Moment hierarchy for the spin-5/2 Heisenberg model on a six-coordinated hexagonal net, J = (1, 0.8, 0.5)

Spins 5/2 sit on an infinite six-coordinated hexagonal net. Its 3D cell has six sites (A1 to A6), and A6(1,1,0) is A6 shifted by (1,1,0) cells. Each cell's 18 bonds form three symmetry classes:
class 1, J₁ = 1: A1–A2, A1–A6(1,1,0), A2–A6(1,1,0), A3–A4, A3–A5(−1,0,0), A4–A5(−1,0,0) (making triangles)
class 2, J₂ = 0.8: A1–A4(0,1,0), A1–A4(0,1,1), A2–A3(0,−1,0), A2–A3(0,−1,1), A5–A6, A5–A6(0,0,−1) (making chains)
class 3, J₃ = 0.5: A1–A3, A1–A3(0,0,1), A2–A5, A2–A5(0,0,1), A4–A6, A4–A6(0,0,−1) (making chains)
H = Σ J Sᵢ·Sⱼ counts each bond once, with ħ = 1. Bound the ground-state energy per site, e.

Bounds and proved ranges are rounded outwards (lower ends down, upper ends up), and a tiny safety margin can shift even round values. Gaps and percentages come from the printed numbers.

Let c₁, c₂, c₃ be the means of ⟨S·S⟩ over each class. Then e = c₁ + 0.8 c₂ + 0.5 c₃. Adding angular momenta shows 2c₂ + c₃ ≥ −85/4 on a three-arm star (A1, A3, A4(0,1,0), A4(0,1,1)), 2c₂ + 2c₃ ≥ −55/2 on a four-arm star (A1, A3, A3(0,0,1), A4(0,1,0), A4(0,1,1)) and 3c₁ ≥ −51/4 on a triangle (A1, A2, A6(1,1,0)). Multiplying by 0.3, 0.1 and 1/3 and summing gives e ≥ −13.3750.

Any state bounds e from above. These repeat a unit along the given cell vectors, perhaps with commuting or disjoint gates on top, so that interval arithmetic can evaluate them on the infinite lattice.
optimized unit | repeated by | e ≤
18 unentangled spins | (2,1,0) (1,2,0) (0,0,1) | −11.25 + 10⁻⁶
18 spins with 54 commuting gates exp(−iθSᶻSᶻ), one a bond, in local axes | (2,1,0) (1,2,0) (0,0,1) | −11.7489
three 6-site clusters | (2,1,0) (1,2,0) (0,0,1) | −11.4857
three 6-site clusters joined by nine 2-site gates | (2,1,0) (1,2,0) (0,0,1) | −11.6123

The matrix ⟨P†Q⟩ over any list of operators is positive semidefinite in every state. A ground state averaged over symmetries keeps its energy, so entries can be equated under translations and 12 point operations, and many vanish or coincide by spin symmetries and time reversal. Optimizing over the remaining entries, or moments, is a semidefinite program, whose dual certificate is verified in interval arithmetic. The list is centred on A1, with 1 included, and reach is the sum of an operator's sites' distances from the centre, in bonds. For example, with A1, A2, A4(0,1,0) as sites 0 to 2, the matrix's real part, summed over components, includes
P \ Q | S₀ | S₁ | S₂ | iS₀×S₁ | iS₀×S₂
S₀ | 35/4 | c₁ | c₂ | −c₁ | −c₂
S₁ | c₁ | 35/4 | ⟨S₁·S₂⟩ | c₁ | 0
S₂ | c₂ | ⟨S₁·S₂⟩ | 35/4 | 0 | c₂
iS₀×S₁ | −c₁ | c₁ | 0 | 1225/16 − c₁ − ⟨(S₀·S₁)²⟩ | (35/4)⟨S₁·S₂⟩ − Re⟨(S₀·S₁)(S₀·S₂)⟩
iS₀×S₂ | −c₂ | 0 | c₂ | (35/4)⟨S₁·S₂⟩ − Re⟨(S₀·S₁)(S₀·S₂)⟩ | 1225/16 − c₂ − ⟨(S₀·S₂)²⟩

rung | operators added (how many) | moments | e ≥ | relative gap to −11.7489 | uncertified c₁, c₂, c₃ | seconds
1 | Sᵢ to reach 1 (7) | 10 | −15.7501 | 34% | −4.38, −8.75, −8.75 | <0.1
2 | Sᵢ to reach 2 (31) | 71 | −15.7501 | 34% | −4.38, −8.75, −8.75 | <0.1
3 | Sᵢ·Sⱼ on bonds to reach 2 (7) | 85 | −15.7501 | 34% | −4.38, −8.75, −8.75 | <0.1
4 | Sᵢ×Sⱼ on bonds to reach 2 (7) | 89 | −12.2899 | 4.6% | −3.62, −6.79, −6.47 | <0.1
5 | rank-2 SᵢSⱼ on bonds to reach 2 (7) | 89 | −12.2899 | 4.6% | −3.62, −6.79, −6.47 | <0.1
6 | products of spins two steps apart to reach 3 (138) | 1079 | −12.1189 | 3.1% | −3.57, −6.70, −6.39 | 0.9
7 | three-spin products to reach 2 (60) | 1228 | −12.0597 | 2.6% | −3.50, −6.71, −6.40 | 1
8 | Sᵢ to reach 3 (93); Sᵢ·Sⱼ on bonds to reach 4 (39); Sᵢ×Sⱼ on bonds to reach 4 (39); rank-2 SᵢSⱼ on bonds to reach 4 (39) | 3908 | −11.9740 | 1.9% | −3.47, −6.65, −6.37 | 18
Rank 2 is the symmetric traceless part of the tensor product, and pairs two steps apart get all three products. Three-spin products live on connected triples, as Sᵢ(Sⱼ·Sₖ) and Sᵢ·(Sⱼ×Sₖ). The levels of a two-arm star require 2c₃ ≥ −15, but rungs 1, 2 and 3 have −17.50, −17.50 and −17.50. Rung 4 has −12.94. Here and below, a list inherits the bound of any list that it contains, where that is higher than its own solve gave.

Starting from rung 7's −12.0597, each group of operators is either dropped or extended by one shell, and the extensions' gains were used to choose rung 8:
operators | e ≥ if dropped | next reach (how many) | moments | e ≥ if extended
Sᵢ | −12.2522 | 3 (93) | 2738 | −12.0107
Sᵢ·Sⱼ on bonds | −12.0824 | 3 (35) | 1782 | −12.0589
Sᵢ×Sⱼ on bonds | −12.1269 | 3 (35) | 2307 | −12.0103
rank-2 SᵢSⱼ on bonds | −12.0597 | 3 (35) | 2791 | −12.0596
products of spins two steps apart | −12.2480 | not run | – | –
three-spin products | −12.1189 | not run | – | –
Dropping Sᵢ costs most, 0.1925 or 62% of that rung's gap. Of the extensions that were run, that of Sᵢ×Sⱼ on bonds gains most, 0.0494 or 16% of that rung's gap. Adding Sᵢ×Sⱼ on bonds gained 3.4602 at first, but only 0.0672 of that is lost by dropping them now.

Rung 8 raises the −13.3750 worked out above to −11.9740, with a separate certificate that isn't printed. So −11.9740 ≤ e ≤ −11.7489, which is 0.4989 to 0.7240 below the unentangled state's −11.25. Minimizing and maximizing a mean under rung 7 and e ≤ −11.7489 bounds it too.
symmetry-averaged mean | rung 8, uncertified | best trial state | proved range
c₁ | −3.468 | −3.347 | −3.838 to −2.964
c₂ | −6.653 | −6.549 | −7.105 to −5.949
c₃ | −6.368 | −6.327 | −6.955 to −5.339
S·S on A1–A2(0,1,0) (2 steps) | 6.003 | not run | ≥ 4.795
S·S on A1–A4 (2 steps) | 3.017 | not run | 1.889 to 4.043
S·S on A1–A5(0,1,0) (3 steps) | −5.985 | not run | −6.858 to −4.055
S·S on A1–A6 (3 steps) | −3.022 | not run | not run
S·S on A1–A1(1,1,0) (4 steps) | −2.987 | not run | not run

At other values of J₃, rung 7 and a state with commuting gates, its repeating unit and angles chosen afresh for each row, give these bounds, beside the rung's uncertified means:
J₃ | e ≥ | e ≤ | relative gap | c₁ | c₂ | c₃ | S·S on A1–A2(0,1,0)
−0.1 | −9.4321 | −9.0080 | 4.7% | −3.60 | −6.87 | 3.35 | −3.07
0.1 | −9.6173 | −9.2815 | 3.6% | −3.58 | −6.85 | −5.57 | 5.57
0.3 | −10.8020 | −10.4977 | 2.9% | −3.54 | −6.77 | −6.15 | 5.95
0.7 | −13.3557 | −13.0257 | 2.5% | −3.46 | −6.64 | −6.55 | 6.09
0.9 | −14.6770 | −14.3213 | 2.5% | −3.42 | −6.58 | −6.66 | 6.10
1.3 | −17.3703 | −16.9522 | 2.5% | −3.36 | −6.47 | −6.80 | 6.07